Raising a lower bound one three-body moment at a time: one C–N σ bond and one N–H σ bond of N-methylacetamide with its N–H9 bond stretched to 2.60 Å

N-methylacetamide (C₃H₇NO, SMILES CNC(C)=O, with its heavy atoms numbered from the left), with its N–H9 bond stretched from 1.01 to 2.60 Å. Bond lengths in Å: C1–N 1.44. We keep 4 electrons in 4 atom-centred combinations of RHF/6-31G orbitals, and freeze the other 36. They are 1 = sp(C1→N), 2 = sp(N→C1), 3 = p(N→H9), 4 = s(H9).

Let a_p and b_p remove an up and a down electron from orbital p, and E_pq = a_p†a_q + b_p†b_q. Then H = Σ h_pq E_pq + ½ Σ (pq|rs) (E_pq E_rs − δ_qr E_ps) is defined by these rounded integrals, with h_pq = h_qp and (pq|rs) = (qp|rs) = (rs|pq). Any others are set to zero. That can drop small repulsion integrals, apart from their mean field, which we add to h. With that and the rounding, this H is only a model of the active space. Energies are in millihartree.
h11 = −1482, h22 = −2211, h33 = −1863, h44 = −1113, h12 = −497, h13 = 83, h14 = 6, h23 = −68, h24 = 8, h34 = −24
(11|11) = 747, (11|22) = 511, (11|33) = 371, (11|44) = 171, (22|22) = 958, (22|33) = 674, (22|44) = 211, (33|33) = 702, (33|44) = 240, (44|44) = 596
(12|12) = 12, (13|13) = 8, (23|23) = 77, (34|34) = 5
(11|12) = 7, (11|13) = −30, (11|14) = −11, (11|23) = −32, (11|34) = −8, (22|12) = 11, (22|14) = −4, (22|23) = −33, (22|24) = −5, (22|34) = −23, (33|13) = 23, (33|14) = −2, (33|23) = 11, (33|24) = −3, (33|34) = −15, (44|12) = 2, (44|13) = 7, (44|14) = 3, (44|23) = 15, (44|24) = −3, (44|34) = −12
(12|13) = −4, (12|23) = −3, (13|23) = 7, (14|23) = 3, (23|24) = −6, (23|34) = 3

E₀ is the lowest energy of this finite-basis H for N↑ = 2 up and N↓ = 2 down electrons. Write u_p = a_p†a_p and d_p = b_p†b_p for the occupations. ⟨H⟩ is linear in the moments, the expectation values of normal-ordered products, which make up the reduced density matrices (RDMs). As H is real, we can take the state to be real, so that a product and its adjoint have the same moment. We also average every state over exchanging up and down, so that ⟨d1⟩ = ⟨u1⟩ and so on. Minimizing ⟨H⟩ over all values of the moments that meet a chosen set of necessary conditions is a semidefinite program, and gives a lower bound (the variational 2-RDM method, or bootstrap).

The N-representability conditions that we impose are:
- Sum rules: ⟨(N↑ − 2)X⟩ = ⟨(N↓ − 2)X⟩ = 0, where X is 1, a_p†a_q or b_p†b_q.
- Products of occupations have the moments of some probability distribution over determinants. Any other moment has the box bounds ±0.5.
- The square O†O has ⟨O†O⟩ ≥ 0 for every real combination O of the operators in a chosen basis, so that their moment matrix ⟨A†B⟩ is positive semidefinite. It has a block for each way of changing N↑ and N↓, up to exchanging them: a†a (with b†b and 1), a†b, aa, ba, a†a†, a†b†, a and a†. Complete blocks give the P (pair), Q (hole pair) and G (particle–hole) conditions.

This H is small enough to diagonalize, so we do that first. To make a trial state, we take the main kets of the exact lowest state, and optimize and round their amplitudes. This trial state, which we don't normalize, gives an upper bound. In its kets, pq creates the singlet pair a_p†b_q† + a_q†b_p†, and pp creates a_p†b_p†.
ψ = 50|22 34⟩ + 46|12 34⟩ + 29|11 34⟩ + 17|12 33⟩ + 17|22 33⟩ + 16|22 44⟩ − 14|14 22⟩ + 12|11 33⟩ + 12|12 44⟩ + 9|11 24⟩ + 6|11 44⟩ − 5|13 22⟩ + 3|11 23⟩ + 2|14 23⟩ + |24 33⟩
Its energy is U ≈ −5445.735, and its correlation energy, counted from the determinant of its most occupied natural orbitals, is 119. The orbitals hold 0.79, 1.24, 0.99 and 0.97 electrons, each rounded separately. By the gap we mean U minus the lower bound, and by a gain or loss a rise or fall of the lower bound.

Let T be a product that moves one or two electrons, and let Π project on a pattern of occupations of some spin orbitals that T leaves alone, its spectators. The Cauchy–Schwarz inequality gives |⟨ΠT⟩| ≤ √(⟨ΠT†T⟩⟨ΠTT†⟩), which is the condition from a 2×2 moment matrix. For T = a1†a2, say, T†T = u2(1 − u1) and TT† = u1(1 − u2). So the right side has the probabilities of the determinants that ΠT acts on and leads to, and our distribution gives both. With one spectator for a T that moves two electrons, or two for a T that moves one, the left sides for all the patterns share a single new three-body moment z: the average of T times the spectators' occupations. Each confines z to an interval, and if the intervals don't meet, the minimizer is ruled out.

We start with these operators in the basis:
Complete blocks: aa, ba, a†a†, a†b†
The bound is then −5482.3.

At each step we add one three-body moment with its inequalities. A candidate's conflict is the highest lower end of its intervals minus the lowest upper end, which is never positive in a true state. We work it out for every new moment whose patterns can all occur. Where it is positive, we shortlist the moments with the largest conflicts, the best by a cheap score that uses ψ, and a few at random. We try each candidate by solving again, and keep the best. Those that we show or work through are picked afterwards: the winner, and a random sample of the others. Choices are made before rounding, and ties or very near ties are broken arbitrarily. Gains, losses and computed bounds follow from the rounded gaps, so a very small gain or loss shows as zero. Moments, matrix entries, weights and other diagnostics are each rounded from unrounded values, so they can disagree in the last digits, or show as zero when small. Numbers are computed in floating point unless they are called proved. Proved bounds are rounded outwards, and the windows between them come from the printed numbers, as do percentages. By the minimizer we mean the optimal moments, taken near their analytic centre if they aren't unique.

Step 1. The gap is 36.6. We try 21 candidates, and show 8.
The off-diagonal moments that lower the minimizer's energy most, relative to ψ, are ⟨a3†a4⟩ = 0.35 (0.29 in ψ; coefficient −96 in ⟨H⟩, counting every term with this moment), ⟨d2a3†a4⟩ = 0.22 (0.18 in ψ; coefficient −92 in ⟨H⟩), ⟨u2a3†a4⟩ = 0.22 (0.18 in ψ; coefficient −68 in ⟨H⟩) and ⟨d3a3†a4⟩ = 0.20 (0.16 in ψ; coefficient −60 in ⟨H⟩).
The minimizer's likeliest determinants, leaving out mirror images, have these probabilities (and in ψ): u1u3d2d4 0.15 (0.11), u1u4d2d3 0.14 (0.12), u2u3d2d4 0.12 (0.15), u1u3d1d3 0.10 (0.0085), u2u4d2d4 0.045 (0.015), u1u2d1d2 0.010 (0.0000), u1u2d2d4 0.0095 (0.012).
(a) Take T = a3†a4 and z = ⟨u1d4T⟩. The minimizer has ⟨T⟩ = 0.349 (0.29 in ψ; coefficient −96 in ⟨H⟩), ⟨u1T⟩ = 0.128 (0.109 in ψ; coefficient −32 in ⟨H⟩) and ⟨d4T⟩ = 0.137 (0.121 in ψ; coefficient −48 in ⟨H⟩).
For u1 = 1 and d4 = 1, |z| ≤ √(0 × 0.15) = 0.000.
For u1 = 1 and d4 = 0, |⟨u1T⟩ − z| ≤ √(0.139 × 0.0995) = 0.118, so 0.010 ≤ z ≤ 0.246.
For u1 = 0 and d4 = 1, |⟨d4T⟩ − z| ≤ √(0.0452 × 0.263) = 0.109, so 0.028 ≤ z ≤ 0.246.
For u1 = 0 and d4 = 0, |⟨T⟩ − ⟨u1T⟩ − ⟨d4T⟩ + z| ≤ √(0.28 × 0) = 0.000, so −0.084 ≤ z ≤ −0.084.
The conflict is 0.112, and adding z gains 18.6.
(b) Take T = a1†b4†b3a2 and z = ⟨u4T⟩. The minimizer has ⟨T⟩ = 0.143 (0.124 in ψ; coefficient 0 in ⟨H⟩).
For u4 = 1, |z| ≤ √(0.27 × 0) = 0.000.
For u4 = 0, |⟨T⟩ − z| ≤ √(0 × 0.15) = 0.000, so 0.143 ≤ z ≤ 0.143.
The conflict is 0.143, and adding z gains 15.0.
Other candidates:
T | spectators | conflict | gain
a1†a2 | u3, d2 | 0.056 | 11.8
a1†a2 | u4, d1 | 0.060 | 14.3
a1†a2 | u4, d4 | 0.062 | 16.3
a1†a2 | d1, d3 | 0.059 | 14.8
a3†a4 | d3, d4 | 0.010 | 1.4
a1†b4†b3a2 | u3 | 0.14 | 15.0
We keep T = a3†a4 with spectators u1 and d4.

Step 2. The gap is 17.98. We try 20 candidates, and show 9.
(a) Take T = a1†a2 and z = ⟨d1d4T⟩. The minimizer has ⟨T⟩ = 0.4698 (0.4708 in ψ; coefficient −1988 in ⟨H⟩), ⟨d1T⟩ = 0.1762 (0.1780 in ψ; coefficient 28 in ⟨H⟩) and ⟨d4T⟩ = 0.2095 (0.223 in ψ; coefficient 8 in ⟨H⟩).
For d1 = 1 and d4 = 1, |z| ≤ √(0.1353 × 0.01355) = 0.0428.
For d1 = 1 and d4 = 0, |⟨d1T⟩ − z| ≤ √(0.1570 × 0.08652) = 0.1165, so 0.0597 ≤ z ≤ 0.2927.
For d1 = 0 and d4 = 1, |⟨d4T⟩ − z| ≤ √(0.1695 × 0.1379) = 0.1529, so 0.0566 ≤ z ≤ 0.3624.
For d1 = 0 and d4 = 0, |⟨T⟩ − ⟨d1T⟩ − ⟨d4T⟩ + z| ≤ √(0.1352 × 0.1454) = 0.1402, so −0.2243 ≤ z ≤ 0.0561.
The conflict is 0.0169, and adding z gains 4.93.
(b) Take T = a1†b3†b4a3 and z = ⟨u4T⟩. The minimizer has ⟨T⟩ = −0.0265 (−0.023 in ψ; coefficient 0 in ⟨H⟩).
For u4 = 1, |z| ≤ √(0 × 0.15) = 0.0000.
For u4 = 0, |⟨T⟩ − z| ≤ √(0.261 × 0.001033) = 0.0164, so −0.0429 ≤ z ≤ −0.0101.
The conflict is 0.0101, and adding z gains 0.02.
Other candidates:
T | spectators | conflict | gain
a1†a2 | u3, d3 | 0.014 | 3.31
a1†a2 | u4, d3 | 0.014 | 3.31
a1†a2 | u4, d4 | 0.018 | 3.36
a1†a2 | d2, d4 | 0.013 | 3.57
a3†b3†b4a4 | u2 | 0.023 | 0.78
a1†b4†b3a2 | u3 | 0.052 | 5.34
a1†b4†b3a2 | u4 | 0.052 | 5.34
We keep T = a1†b4†b3a2 with spectator u3.

Step 3. The gap is 12.64. We try 14 candidates, and show 7.
Off the diagonal, the energy is lowered most by ⟨a1†a3⟩ = −0.084 (−0.077 in ψ; coefficient 332 in ⟨H⟩), ⟨d2a3†a4⟩ = 0.202 (0.180 in ψ; coefficient −92 in ⟨H⟩), ⟨a3†a4⟩ = 0.306 (0.287 in ψ; coefficient −96 in ⟨H⟩) and ⟨d3a3†a4⟩ = 0.183 (0.160 in ψ; coefficient −60 in ⟨H⟩).
Take T = a1†a2 and z = ⟨d1d3T⟩. The minimizer has ⟨T⟩ = 0.4677 (0.4708 in ψ; coefficient −1988 in ⟨H⟩), ⟨d1T⟩ = 0.1739 (0.178 in ψ; coefficient 28 in ⟨H⟩) and ⟨d3T⟩ = 0.2518 (0.239 in ψ; coefficient 0 in ⟨H⟩).
For d1 = 1 and d3 = 1, |z| ≤ √(0.1399 × 0.07365) = 0.1015.
For d1 = 1 and d3 = 0, |⟨d1T⟩ − z| ≤ √(0.1533 × 0.02596) = 0.0631, so 0.1108 ≤ z ≤ 0.2370.
For d1 = 0 and d3 = 1, |⟨d3T⟩ − z| ≤ √(0.1495 × 0.1516) = 0.1505, so 0.1013 ≤ z ≤ 0.4023.
For d1 = 0 and d3 = 0, |⟨T⟩ − ⟨d1T⟩ − ⟨d3T⟩ + z| ≤ √(0.1567 × 0.1299) = 0.1427, so −0.1847 ≤ z ≤ 0.1007.
The conflict is 0.0101, and adding z gains 2.57.
Other candidates:
T | spectators | conflict | gain
a1†a2 | u3, d1 | 0.012 | 0.68
a1†a2 | u3, d2 | 0.0092 | 0.42
a1†a2 | u4, d1 | 0.012 | 0.68
a1†a2 | u4, d2 | 0.0092 | 0.42
a2†a3 | u1, d4 | 0.018 | 0.33
a3†a4 | d1, d3 | 0.029 | 1.06
We keep T = a1†a2 with spectators d1 and d3.

Step 4. The gap is 10.07. We try 17 candidates, and show 7.
The minimizer's likeliest determinants, leaving out mirror images, have these probabilities (and in ψ): u2u3d2d4 0.14 (0.15), u1u3d2d4 0.13 (0.11), u1u4d2d3 0.12 (0.12), u1u3d1d4 0.035 (0.049), u1u3d1d3 0.033 (0.0085), u2u4d2d4 0.028 (0.015), u1u3d2d3 0.022 (0.017).
(a) Take T = a2†a3 and z = ⟨u1d3T⟩. The minimizer has ⟨T⟩ = 0.0503 (0.054 in ψ; coefficient −272 in ⟨H⟩), ⟨u1T⟩ = 0.0640 (0.059 in ψ; coefficient −112 in ⟨H⟩) and ⟨d3T⟩ = 0.0051 (0.0042 in ψ; coefficient 44 in ⟨H⟩).
For u1 = 1 and d3 = 1, |z| ≤ √(0.0544 × 0.00444) = 0.0155.
For u1 = 1 and d3 = 0, |⟨u1T⟩ − z| ≤ √(0.1665 × 0.01426) = 0.0487, so 0.0153 ≤ z ≤ 0.1127.
For u1 = 0 and d3 = 1, |⟨d3T⟩ − z| ≤ √(0 × 0.27) = 0.0000, so 0.0051 ≤ z ≤ 0.0051.
For u1 = 0 and d3 = 0, |⟨T⟩ − ⟨u1T⟩ − ⟨d3T⟩ + z| ≤ √(0.00066 × 0.0446) = 0.0054, so 0.0134 ≤ z ≤ 0.0242.
The conflict is 0.0102, and adding z gains 0.09.
(b) Take T = a3†a4 and z = ⟨d1d3T⟩. The minimizer has ⟨T⟩ = 0.3017 (0.287 in ψ; coefficient −96 in ⟨H⟩), ⟨d1T⟩ = 0.1140 (0.1128 in ψ; coefficient −32 in ⟨H⟩) and ⟨d3T⟩ = 0.1742 (0.160 in ψ; coefficient −60 in ⟨H⟩).
For d1 = 1 and d3 = 1, |z| ≤ √(0.1626 × 0.05439) = 0.0940.
For d1 = 1 and d3 = 0, |⟨d1T⟩ − z| ≤ √(0.02021 × 0.1576) = 0.0564, so 0.0576 ≤ z ≤ 0.1704.
For d1 = 0 and d3 = 1, |⟨d3T⟩ − z| ≤ √(0.2600 × 0.02670) = 0.0833, so 0.0909 ≤ z ≤ 0.2575.
For d1 = 0 and d3 = 0, |⟨T⟩ − ⟨d1T⟩ − ⟨d3T⟩ + z| ≤ √(0.03033 × 0.2688) = 0.0903, so −0.1038 ≤ z ≤ 0.0768.
The conflict is 0.0141, and adding z gains 0.41.
Other candidates:
T | spectators | conflict | gain
a1†a2 | u3, d4 | 0.0041 | 0.22
a2†a3 | u4, d1 | 0.0024 | 0.03
a1†a4†a3a2 | d3 | 0.012 | 0.05
a1†a4†a3a2 | d4 | 0.012 | 0.05
a2†b2†b4a3 | u1 | 0.012 | 0.15
We keep T = a3†a4 with spectators d1 and d3.

Step 5. The gap is 9.66. We try 19 candidates, and show 9.
Off the diagonal, the energy is lowered most by ⟨a2†b3†b2a3⟩ = −0.023 (−0.010 in ψ; coefficient 154 in ⟨H⟩), ⟨a1†a3⟩ = −0.082 (−0.077 in ψ; coefficient 332 in ⟨H⟩), ⟨a3†a4⟩ = 0.303 (0.287 in ψ; coefficient −96 in ⟨H⟩) and ⟨d2a3†a4⟩ = 0.191 (0.180 in ψ; coefficient −92 in ⟨H⟩).
(a) Take T = a1†a3 and z = ⟨u2d1T⟩. The minimizer has ⟨T⟩ = −0.0823 (−0.077 in ψ; coefficient 332 in ⟨H⟩), ⟨d1T⟩ = −0.0283 (−0.02840 in ψ; coefficient −120 in ⟨H⟩) and ⟨u2T⟩ = −0.0731 (−0.0736 in ψ; coefficient 12 in ⟨H⟩).
For u2 = 1 and d1 = 1, |z| ≤ √(0.1407 × 0.00403) = 0.0238.
For u2 = 1 and d1 = 0, |⟨u2T⟩ − z| ≤ √(0.1449 × 0.01484) = 0.0464, so −0.1195 ≤ z ≤ −0.0267.
For u2 = 0 and d1 = 1, |⟨d1T⟩ − z| ≤ √(0.00052 × 0.0408) = 0.0046, so −0.0329 ≤ z ≤ −0.0237.
For u2 = 0 and d1 = 0, |⟨T⟩ − ⟨d1T⟩ − ⟨u2T⟩ + z| ≤ √(0 × 0.12) = 0.0000, so −0.0191 ≤ z ≤ −0.0191.
The conflict is 0.0076, and adding z gains 0.47.
(b) Take T = a1†b2†b4a3 and z = ⟨u2T⟩. The minimizer has ⟨T⟩ = 0.0101 (0.000 in ψ; coefficient 0 in ⟨H⟩).
For u2 = 1, |z| ≤ √(0.12 × 0) = 0.0000.
For u2 = 0, |⟨T⟩ − z| ≤ √(0 × 0.12) = 0.0000, so 0.0101 ≤ z ≤ 0.0101.
The conflict is 0.0101, and adding z gains 0.08.
Other candidates:
T | spectators | conflict | gain
a1†a3 | u4, d3 | 0.0078 | 0.27
a2†a3 | u1, d1 | 0.0065 | 0.06
a2†a3 | u1, d3 | 0.010 | 0.07
a2†a3 | u4, d3 | 0.010 | 0.07
a2†a4 | u3, d3 | 0.0020 | 0.02
a2†b2†b4a3 | u1 | 0.012 | 0.19
a2†b4†b3a4 | u3 | 0.011 | 0.03
We keep T = a1†a3 with spectators u2 and d1.

Step 6. The gap is 9.19. We try 18 candidates, and show 8.
(a) Take T = a1†a2 and z = ⟨u3d1T⟩. The minimizer has ⟨T⟩ = 0.46826 (0.4708 in ψ; coefficient −1988 in ⟨H⟩), ⟨d1T⟩ = 0.17598 (0.1780 in ψ; coefficient 28 in ⟨H⟩) and ⟨u3T⟩ = 0.24563 (0.238 in ψ; coefficient −28 in ⟨H⟩).
For u3 = 1 and d1 = 1, |z| ≤ √(0.1389 × 0.06907) = 0.09795.
For u3 = 1 and d1 = 0, |⟨u3T⟩ − z| ≤ √(0.1465 × 0.1484) = 0.14745, so 0.09818 ≤ z ≤ 0.39308.
For u3 = 0 and d1 = 1, |⟨d1T⟩ − z| ≤ √(0.1454 × 0.04031) = 0.07656, so 0.09942 ≤ z ≤ 0.25254.
For u3 = 0 and d1 = 0, |⟨T⟩ − ⟨d1T⟩ − ⟨u3T⟩ + z| ≤ √(0.1692 × 0.1229) = 0.14420, so −0.19085 ≤ z ≤ 0.09755.
The conflict is 0.00187, and adding z gains 0.47.
(b) Take T = a2†b2†b4a3 and z = ⟨u1T⟩. The minimizer has ⟨T⟩ = 0.0135 (0.000 in ψ; coefficient −24 in ⟨H⟩).
For u1 = 1, |z| ≤ √(0.037 × 0) = 0.0000.
For u1 = 0, |⟨T⟩ − z| ≤ √(0 × 0.15) = 0.0000, so 0.0135 ≤ z ≤ 0.0135.
The conflict is 0.0135, and adding z gains 0.23.
Other candidates:
T | spectators | conflict | gain
a1†a2 | u4, d2 | 0.0018 | 0.40
a1†a2 | d1, d4 | 0.00092 | 0.30
a1†b1†b3a2 | d2 | 0.0017 | 0.12
a1†b1†b3a2 | d4 | 0.0017 | 0.12
a1†b2†b4a3 | u2 | 0.012 | 0.09
a1†b2†b4a3 | u4 | 0.012 | 0.09
We keep T = a1†a2 with spectators u3 and d1.

Step 7. The gap is 8.72. We try 15 candidates, and show 7.
Off the diagonal, the energy is lowered most by ⟨a2†b3†b2a3⟩ = −0.024 (−0.010 in ψ; coefficient 154 in ⟨H⟩), ⟨a3†a4⟩ = 0.299 (0.287 in ψ; coefficient −96 in ⟨H⟩), ⟨a1†a3⟩ = −0.0807 (−0.0774 in ψ; coefficient 332 in ⟨H⟩) and ⟨d2a3†a4⟩ = 0.189 (0.180 in ψ; coefficient −92 in ⟨H⟩).
The minimizer's likeliest determinants, leaving out mirror images, have these probabilities (and in ψ): u2u3d2d4 0.14 (0.15), u1u4d2d3 0.13 (0.12), u1u3d2d4 0.12 (0.11), u1u3d1d4 0.039 (0.049), u2u4d2d4 0.032 (0.015), u1u3d1d3 0.024 (0.0085), u1u3d2d3 0.016 (0.017).
Take T = a3†b3†b4a4 and z = ⟨u1T⟩. The minimizer has ⟨T⟩ = 0.0519 (0.044 in ψ; coefficient 10 in ⟨H⟩).
For u1 = 1, |z| ≤ √(0.00525 × 0.0406) = 0.0146.
For u1 = 0, |⟨T⟩ − z| ≤ √(0.0346 × 0.02813) = 0.0312, so 0.0207 ≤ z ≤ 0.0831.
The conflict is 0.0061, and adding z gains 0.47.
Other candidates:
T | spectators | conflict | gain
a1†a2 | d3, d4 | 0.0011 | 0.15
a2†a4 | d1, d2 | 0.0010 | 0.02
a1†a4†a3a2 | d3 | 0.0013 | 0.00
a2†b2†b4a3 | u1 | 0.016 | 0.26
a2†b2†b4a3 | u4 | 0.016 | 0.26
a1†b4†b3a3 | u4 | 0.0034 | 0.06
We keep T = a3†b3†b4a4 with spectator u1.

Step 8. The gap is 8.25. We try 14 candidates, and show 10.
(a) Take T = a1†a2 and z = ⟨d3d4T⟩. The minimizer has ⟨T⟩ = 0.46893 (0.4708 in ψ; coefficient −1988 in ⟨H⟩), ⟨d3T⟩ = 0.24116 (0.2392 in ψ; coefficient 0 in ⟨H⟩) and ⟨d4T⟩ = 0.21881 (0.223 in ψ; coefficient 8 in ⟨H⟩).
For d3 = 1 and d4 = 1, |z| ≤ √(0.00023 × 0) = 0.00000.
For d3 = 1 and d4 = 0, |⟨d3T⟩ − z| ≤ √(0.2870 × 0.2093) = 0.24509, so −0.00393 ≤ z ≤ 0.48625.
For d3 = 0 and d4 = 1, |⟨d4T⟩ − z| ≤ √(0.3008 × 0.1668) = 0.22399, so −0.00518 ≤ z ≤ 0.44280.
For d3 = 0 and d4 = 0, |⟨T⟩ − ⟨d3T⟩ − ⟨d4T⟩ + z| ≤ √(0.01204 × 0.005334) = 0.00801, so −0.01697 ≤ z ≤ −0.00095.
The conflict is 0.00095, and adding z gains 0.13.
(b) Take T = a3†a4 and z = ⟨d3d4T⟩. The minimizer has ⟨T⟩ = 0.30050 (0.287 in ψ; coefficient −96 in ⟨H⟩), ⟨d3T⟩ = 0.16713 (0.160 in ψ; coefficient −60 in ⟨H⟩) and ⟨d4T⟩ = 0.12587 (0.121 in ψ; coefficient −48 in ⟨H⟩).
For d3 = 1 and d4 = 1, |z| ≤ √(0 × 0.00023) = 0.00000.
For d3 = 1 and d4 = 0, |⟨d3T⟩ − z| ≤ √(0.4275 × 0.06892) = 0.17165, so −0.00452 ≤ z ≤ 0.33878.
For d3 = 0 and d4 = 1, |⟨d4T⟩ − z| ≤ √(0.04008 × 0.4275) = 0.13090, so −0.00503 ≤ z ≤ 0.25677.
For d3 = 0 and d4 = 0, |⟨T⟩ − ⟨d3T⟩ − ⟨d4T⟩ + z| ≤ √(0.01412 × 0.003246) = 0.00677, so −0.01427 ≤ z ≤ −0.00073.
The conflict is 0.00073, and adding z gains 0.03.
Other candidates:
T | spectators | conflict | gain
a1†a2 | u4, d2 | 0.00079 | 0.17
a1†a2 | d1, d4 | 0.0011 | 0.23
a1†a2 | d2, d3 | 0.00081 | 0.15
a2†a4 | u1, d4 | 0.00045 | 0.00
a1†b2†b4a3 | u4 | 0.013 | 0.09
a2†b2†b4a3 | u1 | 0.015 | 0.21
a2†b2†b4a3 | u4 | 0.015 | 0.21
a1†b3†b1a3 | u4 | 0.013 | 0.18
We keep T = a1†a2 with spectators d1 and d4.

Step 9. The gap is 8.02. We try 15 candidates, and show 10.
Off the diagonal, the energy is lowered most by ⟨a2†b3†b2a3⟩ = −0.026 (−0.010 in ψ; coefficient 154 in ⟨H⟩), ⟨a3†a4⟩ = 0.300 (0.287 in ψ; coefficient −96 in ⟨H⟩), ⟨d2a3†a4⟩ = 0.189 (0.180 in ψ; coefficient −92 in ⟨H⟩) and ⟨a1†a3⟩ = −0.0799 (−0.0774 in ψ; coefficient 332 in ⟨H⟩).
(a) Take T = a1†b2†b4a3 and z = ⟨u4T⟩. The minimizer has ⟨T⟩ = 0.0104 (0.000 in ψ; coefficient 0 in ⟨H⟩).
For u4 = 1, |z| ≤ √(0 × 0.13) = 0.0000.
For u4 = 0, |⟨T⟩ − z| ≤ √(0.13 × 0) = 0.0000, so 0.0104 ≤ z ≤ 0.0104.
The conflict is 0.0104, and adding z gains 0.03.
(b) Take T = a1†b3†b1a3 and z = ⟨u2T⟩. The minimizer has ⟨T⟩ = 0.0279 (0.012 in ψ; coefficient 16 in ⟨H⟩).
For u2 = 1, |z| ≤ √(0.129 × 0.000436) = 0.0075.
For u2 = 0, |⟨T⟩ − z| ≤ √(0.000436 × 0.129) = 0.0075, so 0.0204 ≤ z ≤ 0.0354.
The conflict is 0.0129, and adding z gains 0.19.
Other candidates:
T | spectators | conflict | gain
a1†a2 | u3, d2 | 0.00082 | 0.19
a1†a2 | u4, d2 | 0.00082 | 0.19
a1†a3 | u2, d3 | 0.0019 | 0.07
a2†a3 | u4, d4 | 0.0016 | 0.01
a1†b1†b3a2 | d2 | 0.0010 | 0.03
a2†b2†b4a3 | u1 | 0.011 | 0.07
a1†b3†b1a3 | u4 | 0.013 | 0.19
a1†b4†b3a3 | d1 | 0.00088 | 0.00
We keep T = a1†b3†b1a3 with spectator u2.

Step 10. The gap is 7.83. We try 17 candidates, and show 10.
The minimizer's likeliest determinants, leaving out mirror images, have these probabilities (and in ψ): u2u3d2d4 0.13 (0.15), u1u4d2d3 0.13 (0.12), u1u3d2d4 0.13 (0.11), u1u3d1d4 0.037 (0.049), u2u4d2d4 0.036 (0.015), u1u3d1d3 0.028 (0.0085), u1u3d2d3 0.014 (0.017).
(a) Take T = a1†a2 and z = ⟨u3d2T⟩. The minimizer has ⟨T⟩ = 0.46893 (0.4708 in ψ; coefficient −1988 in ⟨H⟩), ⟨u3T⟩ = 0.24295 (0.238 in ψ; coefficient −28 in ⟨H⟩) and ⟨d2T⟩ = 0.30042 (0.3011 in ψ; coefficient 44 in ⟨H⟩).
For u3 = 1 and d2 = 1, |z| ≤ √(0.1490 × 0.1426) = 0.14576.
For u3 = 1 and d2 = 0, |⟨u3T⟩ − z| ≤ √(0.1438 × 0.06470) = 0.09646, so 0.14649 ≤ z ≤ 0.33941.
For u3 = 0 and d2 = 1, |⟨d2T⟩ − z| ≤ √(0.1822 × 0.1315) = 0.15479, so 0.14563 ≤ z ≤ 0.45521.
For u3 = 0 and d2 = 0, |⟨T⟩ − ⟨u3T⟩ − ⟨d2T⟩ + z| ≤ √(0.1251 × 0.04210) = 0.07257, so 0.00187 ≤ z ≤ 0.14701.
The conflict is 0.00073, and adding z gains 0.12.
(b) Take T = a2†a3 and z = ⟨u1d4T⟩. The minimizer has ⟨T⟩ = 0.05039 (0.054 in ψ; coefficient −272 in ⟨H⟩), ⟨u1T⟩ = 0.06093 (0.0587 in ψ; coefficient −112 in ⟨H⟩) and ⟨d4T⟩ = 0.05038 (0.0516 in ψ; coefficient 60 in ⟨H⟩).
For u1 = 1 and d4 = 1, |z| ≤ √(0.1621 × 0.01485) = 0.04906.
For u1 = 1 and d4 = 0, |⟨u1T⟩ − z| ≤ √(0.04522 × 0.003230) = 0.01209, so 0.04884 ≤ z ≤ 0.07302.
For u1 = 0 and d4 = 1, |⟨d4T⟩ − z| ≤ √(0.000000000009 × 0.036) = 0.00000, so 0.05038 ≤ z ≤ 0.05038.
For u1 = 0 and d4 = 0, |⟨T⟩ − ⟨u1T⟩ − ⟨d4T⟩ + z| ≤ √(0.0009212 × 0.2718) = 0.01582, so 0.04510 ≤ z ≤ 0.07674.
The conflict is 0.00132, and adding z gains 0.00.
Other candidates:
T | spectators | conflict | gain
a1†a2 | u4, d2 | 0.00073 | 0.12
a1†a3 | u4, d2 | 0.0014 | 0.00
a2†a3 | u1, d2 | 0.0026 | 0.00
a2†a3 | u4, d2 | 0.0026 | 0.00
a2†a3 | u4, d4 | 0.0013 | 0.00
a1†a4†a3a2 | d3 | 0.0052 | 0.01
a1†a4†a3a2 | d4 | 0.012 | 0.06
a2†b2†b4a3 | u4 | 0.010 | 0.04
We keep T = a1†a2 with spectators u3 and d2.

With 10 three-body moments, the bound is −5453.45 and the gap is 7.71. We stop here, because our limited search finds no candidate that gains much, though a wider one might. This is what each of the earlier moments is now worth:
T | spectators | gain when added | loss if removed now
a3†a4 | u1, d4 | 18.6 | 0.98
a1†b4†b3a2 | u3 | 5.34 | 1.05
a1†a2 | d1, d3 | 2.57 | 0.22
a3†a4 | d1, d3 | 0.41 | 0.86
a1†a3 | u2, d1 | 0.47 | 0.89
a1†a2 | u3, d1 | 0.47 | 0.41
a3†b3†b4a4 | u1 | 0.47 | 0.49
a1†a2 | d1, d4 | 0.23 | 0.24
a1†b3†b1a3 | u2 | 0.19 | 0.12
Adding all the 230 other such moments whose patterns can all occur would leave a gap of 7.20.
For comparison, complete P, Q and G conditions with our distribution over determinants but none of these inequalities would leave a gap of 1.831. Adding the T1 and T2 conditions as well, ⟨O†O + OO†⟩ ≥ 0 for every cubic O, would leave 0.358.

The sum-of-squares certificate for the conditions that we chose, rounded to rational numbers and verified in exact arithmetic, proves E₀ ≥ −5453.45.

With the trial state, we have proved −5453.45 ≤ E₀ ≤ −5445.73, a window of 7.72, or 6.5% of ψ's correlation energy. Our earlier diagonalization gave E₀ ≈ −5446.09, so the lower bound is off by 7.36 and the upper by 0.36.